Moment hierarchy for a compass–Heisenberg-type model on the stacked honeycomb lattice, K = (1, 1), J = −0.3

Spins 1/2 with Pauli matrices σ = (X, Y, Z) sit on the infinite stacked honeycomb lattice (identical layers directly above each other). Its 3D cell has four sites (A1 to A4), and A4(−1,0,0) is A4 shifted by (−1,0,0) cells. Each cell's ten bonds form two symmetry classes:
class 1, K₁ = 1: x-bonds A1–A4, A1–A4(−1,0,0), A1–A4(0,−1,0), A2–A3, A2–A3(−1,0,0), A2–A3(0,−1,0) (in a layer, making sheets)
class 2, K₂ = 1: y-bonds A1–A2(0,0,1), A3–A4; z-bonds A1–A2, A3–A4(0,0,−1) (between layers, making chains)
H = Σ K σᵞᵢσᵞⱼ + J Σ σᵢ·σⱼ counts each bond once, with J = −0.3. Here γ is the bond's own axis. Bound the ground-state energy per site, e.

Bounds and proved ranges are rounded outwards (lower ends down, upper ends up). Gaps and percentages come from the printed numbers.

Let k₁, k₂ be the means of ⟨σᵞσᵞ⟩ over each class and c₁, c₂ those of ⟨σ·σ⟩ over each class. Then e = 1.5 k₁ + k₂ − 0.45 c₁ − 0.3 c₂. A symmetry that permutes the bonds' axes permutes X, Y and Z with them, by a rotation that includes time reversal if the permutation is odd. One bond is diagonal in Bell states, with levels −0.1, −1.3, 0.7, 0.7. Term by term, e ≥ −(5/2) × 1.3 = −3.2500.

Any state bounds e from above. These repeat a unit along the given cell vectors, perhaps with commuting or disjoint gates on top, so that interval arithmetic can evaluate them on the infinite lattice.
optimized unit | repeated by | e ≤
four unentangled spins | (1,0,0) (0,1,0) (0,0,1) | −1.35 + 10⁻⁶
four spins with 10 commuting gates exp(−iθSᶻSᶻ), one a bond, in local axes | (1,0,0) (0,1,0) (0,0,1) | −1.5104
one 12-site cluster | (2,−1,0) (1,1,0) (0,0,1) | −1.4446
one 12-site cluster joined by three 4-site gates | (2,−1,0) (1,1,0) (0,0,1) | −1.5131

The matrix ⟨P†Q⟩ over any list of operators is positive semidefinite in every state. A ground state averaged over symmetries keeps its energy, so entries can be equated under translations and 48 point operations, and many vanish or coincide by spin symmetries and time reversal. Optimizing over the remaining entries, or moments, is a semidefinite program, whose dual certificate is verified in interval arithmetic. The list is centred on A1, with 1 included, and reach is the sum of an operator's sites' distances from the centre, in bonds. For example, with A1, A4, A2(0,0,1), A2 as sites 0 to 3, the matrix's real part includes
P \ Q | X₀ | X₁ | X₂ | iZ₀Y₂ | iZ₀Y₃
X₀ | 1 | k₁ | ⟨X₀X₂⟩ | k₂ | ⟨Y₀Y₃⟩
X₁ | k₁ | 1 | ⟨X₁X₂⟩ | 0 | 0
X₂ | ⟨X₀X₂⟩ | ⟨X₁X₂⟩ | 1 | −⟨Y₀Y₃⟩ | 0
iZ₀Y₂ | k₂ | 0 | −⟨Y₀Y₃⟩ | 1 | ⟨Y₂Y₃⟩
iZ₀Y₃ | ⟨Y₀Y₃⟩ | 0 | 0 | ⟨Y₂Y₃⟩ | 1

rung | operators added (how many) | moments | e ≥ | relative gap to −1.5131 | uncertified k₁, k₂, c₁, c₂ | seconds
1 | X, Y, Z to reach 1 (18); H's own bond strings to reach 1 (15) | 11 | −1.6672 | 10% | −0.80, −0.36, −0.27, 0.73 | <0.1
2 | X, Y, Z to reach 3 (147); H's own bond strings to reach 3 (75) | 237 | −1.6672 | 10% | −0.80, −0.36, −0.27, 0.73 | 0.1
3 | other Pauli strings on bonds to reach 3 (150) | 417 | −1.5387 | 1.7% | −0.86, −0.23, −0.55, 0.86 | 0.3
4 | products of spins two steps apart to reach 2 (216) | 1151 | −1.5333 | 1.3% | −0.87, −0.22, −0.56, 0.87 | 1
5 | three-spin products to reach 2 (270) | 1382 | −1.5256 | 0.83% | −0.87, −0.22, −0.57, 0.87 | 3
6 | H's own bond strings to reach 5 (225); other Pauli strings on bonds to reach 5 (450); three-spin products to reach 4 (972) | 5731 | −1.5182 | 0.34% | −0.88, −0.21, −0.59, 0.88 | 80
Three-spin products live on connected triples.

Starting from rung 5's −1.5256, each group of operators is either dropped or extended by one shell, and the extensions' gains were used to choose rung 6:
operators | e ≥ if dropped | next reach (how many) | moments | e ≥ if extended
X, Y, Z | −1.5310 | 4 (297) | 2497 | −1.5246
H's own bond strings | −1.5258 | 5 (225) | 2299 | −1.5224
other Pauli strings on bonds | −1.5315 | 5 (450) | 2549 | −1.5211
products of spins two steps apart | −1.5284 | not run | – | –
three-spin products | −1.5333 | 3 (810) | 2058 | −1.5203
Dropping three-spin products costs most, 0.0077 or 62% of that rung's gap. Of the extensions that were run, that of three-spin products gains most, 0.0053 or 42% of that rung's gap.

Rung 6 raises the −3.2500 found by hand to −1.5182, with a separate certificate that isn't printed. So −1.5182 ≤ e ≤ −1.5131, which is 0.1631 to 0.1682 below the unentangled state's −1.35. Diagonalizing 16 sites with periods (1,0,1) (1,0,−1) (1,−2,0) gives an uncertified −1.5149. Minimizing and maximizing a mean under rung 5 and e ≤ −1.5131 bounds it too.
symmetry-averaged mean | rung 6, uncertified | best trial state | proved range
k₁ | −0.877 | −0.887 | −0.928 to −0.790
k₂ | −0.206 | −0.193 | −0.294 to −0.142
c₁ | −0.595 | −0.623 | not run
c₂ | 0.881 | 0.900 | 0.750 to 0.942

At other values of J, rung 5 and a state with commuting gates, its repeating unit and angles chosen afresh for each row, give these bounds, beside the rung's uncertified means:
J | e ≥ | e ≤ | relative gap | k₁ | k₂ | c₁ | c₂
−0.9 | −2.0138 | −1.9295 | 4.4% | −0.25 | 0.25 | 0.84 | 0.85
−0.7 | −1.6795 | −1.5731 | 6.8% | −0.55 | −0.16 | 0.21 | 0.67
−0.5 | −1.5601 | −1.5234 | 2.4% | −0.77 | −0.23 | −0.29 | 0.77
−0.1 | −1.5509 | −1.5446 | 0.41% | −0.92 | −0.19 | −0.81 | 0.95
0.1 | −1.8673 | −1.8598 | 0.40% | −0.93 | −0.19 | −1.03 | −1.33
0.5 | −3.0673 | −3.0284 | 1.3% | −0.87 | −0.22 | −1.16 | −1.34